Lower bounds from spin-reflection positivity for a C₁₁H₁₁ radical with one square in the Pariser–Parr–Pople model

The molecule is C₁₁H₁₁, with the SMILES [CH2]C(=C)C(=C)C1=C(C=C)C=C1. Its 11 carbons, numbered in that order, have one π orbital each, and the 11 bonds are 1–2–3, 4–5, 6–7–8–9, 10–11, 2–4, 4–6, 6–11 and 7–10. The Hamiltonian is H = −t Σ hᵢⱼ + U Σ nᵢ↑nᵢ↓ + Σ Vᵢⱼ(nᵢ − 1)(nⱼ − 1), where hᵢⱼ = Σσ (c†ᵢσ cⱼσ + h.c.) hops along a bond. Here t = 2.4 eV and U = 8 eV. The geometry is idealized as flat, with bonds of 1.4 Å, regular rings, radial bonds from the rings and 120° angles in the chains; 1–2–4–5, 2–4–6–7 and 6–7–8–9 are trans. The last sum has each pair of atoms once. At r Å apart, Vᵢⱼ is the screened form U/(2√(1 + 0.6117r²)) rounded to 0.01 eV, which at the shortest distances gives 2.70 eV at 1.40 Å, 2.17 eV at 1.98 Å and 1.87 eV at 2.42 Å.

E(M) is the lowest energy of this finite lattice model with 11 π electrons and Sᶻ = M, that is, with total spin at least M. We certify these energies and the spin gap.

Bounds are rounded outwards (lower ones down, upper ones up), unless marked ≈. Differences and percentages come from the printed numbers, and errors marked < are rounded up.

Atoms 1, 3, 4, 7, 9 and 11 form one sublattice, against five in the other, and we start from half the difference, M = 1/2. Exchange particles and holes for the down spins, with a sign on one sublattice. A state becomes a 462×462 matrix W, indexed by the occupations a of six up electrons and b of six down holes. H acts as L(W) = TW + WT + D∘W, where T is the spinless hopping, ∘ multiplies entries, and D(a, b) = ½Σᵢⱼ Vᵢⱼ(aᵢ − bᵢ)(aⱼ − bⱼ) with Vᵢᵢ = 8 eV. Moving one electron from atom 1 to 2 costs D = 8 − 2.7 = 5.3 eV. The matrix V has no eigenvalue below 4.57 eV, so the cross term −a·Vb is minus a Gram matrix.

Replacing a Hermitian W by |W| can't raise that term and changes no other, so some lowest state has W₀ ⪰ 0 (Lieb). If W ≻ 0 and L(W) ⪰ eW, then E(1/2) tr(W₀W) = tr(W₀L(W)) ≥ e tr(W₀W). This matrix form of Barta's bound needs only 462×462 factorizations for 213,444 amplitudes. The Hückel levels are ±5.699, ±4.360, ±2.776, ±2.040 and 0 (three times) eV. W = 1 has L(W) = 2T, so the lowest six give e ≈ 2×(−14.875) = −29.750 eV. The best determinant found gives −17.62228 eV and a converged Lanczos vector −19.12542 eV. Errors below are measured from the latter, as shares of the correlation energy between the two, 1.50314 eV.

The matrix exp(−βT) is a projected spin-density-wave state, and multiplying its entries by exp(−gD), a Jastrow factor, keeps it positive (β and g are in 1/eV). With tr W² = 1 and δ = 10⁻⁷ added to the diagonal, the largest e and the Rayleigh quotient bracket E(1/2) (a dash is below −100):

β | g = 0 | g = 0.02 | g = 0.05 | g = 0.07 | g = 0.1
0.2 | [−21.5, −16.1] | [−21.7, −15.6] | [−22.4, −14.5] | [−22.9, −13.7] | [−23.6, −12.4]
0.4 | [–, −17.9] | [−54, −18.24] | [−20.5, −18.23] | [−20.4, −17.9] | [−21.2, −17.1]
0.5 | [–, −17.7] | [−80, −18.30] | [−24.3, −18.62] | [−20.12, −18.53] | [−20.7, −17.9]
1 | [–, −16.7] | [–, −17.6] | [−48, −18.51] | [−35, −18.79] | [−26.5, −18.75]
2 | [–, −16.1] | [–, −17.1] | [−71, −18.19] | [−58, −18.56] | [−49, −18.65]
5 | [–, −16.1] | [–, −17.1] | [–, −18.14] | [–, −18.53] | [–, −18.63]

The best lower bound here, at β = 0.5 and g = 0.07, errs by 66%, and the best upper bound, at β = 1 and g = 0.07, by 22%. The latter state's own lower bound is worse than that of W = 1. Lanczos vectors grown from W = 1 needn't be positive, so δ is tuned for their lower bounds.

steps | least eigenvalue of W | δ | E(1/2) ≥ | error | E(1/2) ≤ | error
4 | −0.02 | 0.03 | −22.08 | 197% | −16.370 | 183%
8 | −0.007 | 0.03 | −21.16 | 135% | −18.843 | 19%
12 | −0.005 | 0.03 | −23.20 | 271% | −19.060 | 4.4%
16 | −0.001 | 0.01 | −22.74 | 240% | −19.081 | 3.0%
24 | −0.001 | 0.01 | −22.73 | 240% | −19.1226 | 0.19%
32 | −8×10⁻⁵ | 3×10⁻⁴ | −20.27 | 76% | −19.12521 | 0.014%
48 | −5×10⁻⁶ | 3×10⁻⁵ | −19.46 | 22% | −19.12542 | <0.0007%

After 115 Lanczos steps, W's eigenvalues begin 0.684, 0.549, 0.168, 0.159 and 0.141, and one of the 462 is below 10⁻⁷. With δ = 10⁻⁹ it proves −19.12544 ≤ E(1/2) ≤ −19.12542 eV, in 3.4 s. Other sectors go the same way.

M | size of W | free electrons | E(M) ≥ | E(M) ≤ | E(M) − E(M − 1)
1/2 | 462 | −29.750 | −19.1255 | −19.1254 | –
3/2 | 330 | −29.750 | −18.8024 | −18.8023 | [0.3230, 0.3232]
5/2 | 165 | −25.670 | −16.3390 | −16.3389 | [2.4633, 2.4635]
7/2 | 55 | −20.118 | −12.9447 | −12.9445 | [3.3942, 3.3945]
9/2 | 11 | −11.398 | −7.2786 | −7.2785 | [5.6659, 5.6662]
11/2 | 1 | 0.000 | 0.0000 | 0.0000 | [7.2785, 7.2786]

So the ground state is a doublet, and the lowest state of higher spin is 0.3230 to 0.3232 eV above it, against 0.000 eV for free electrons.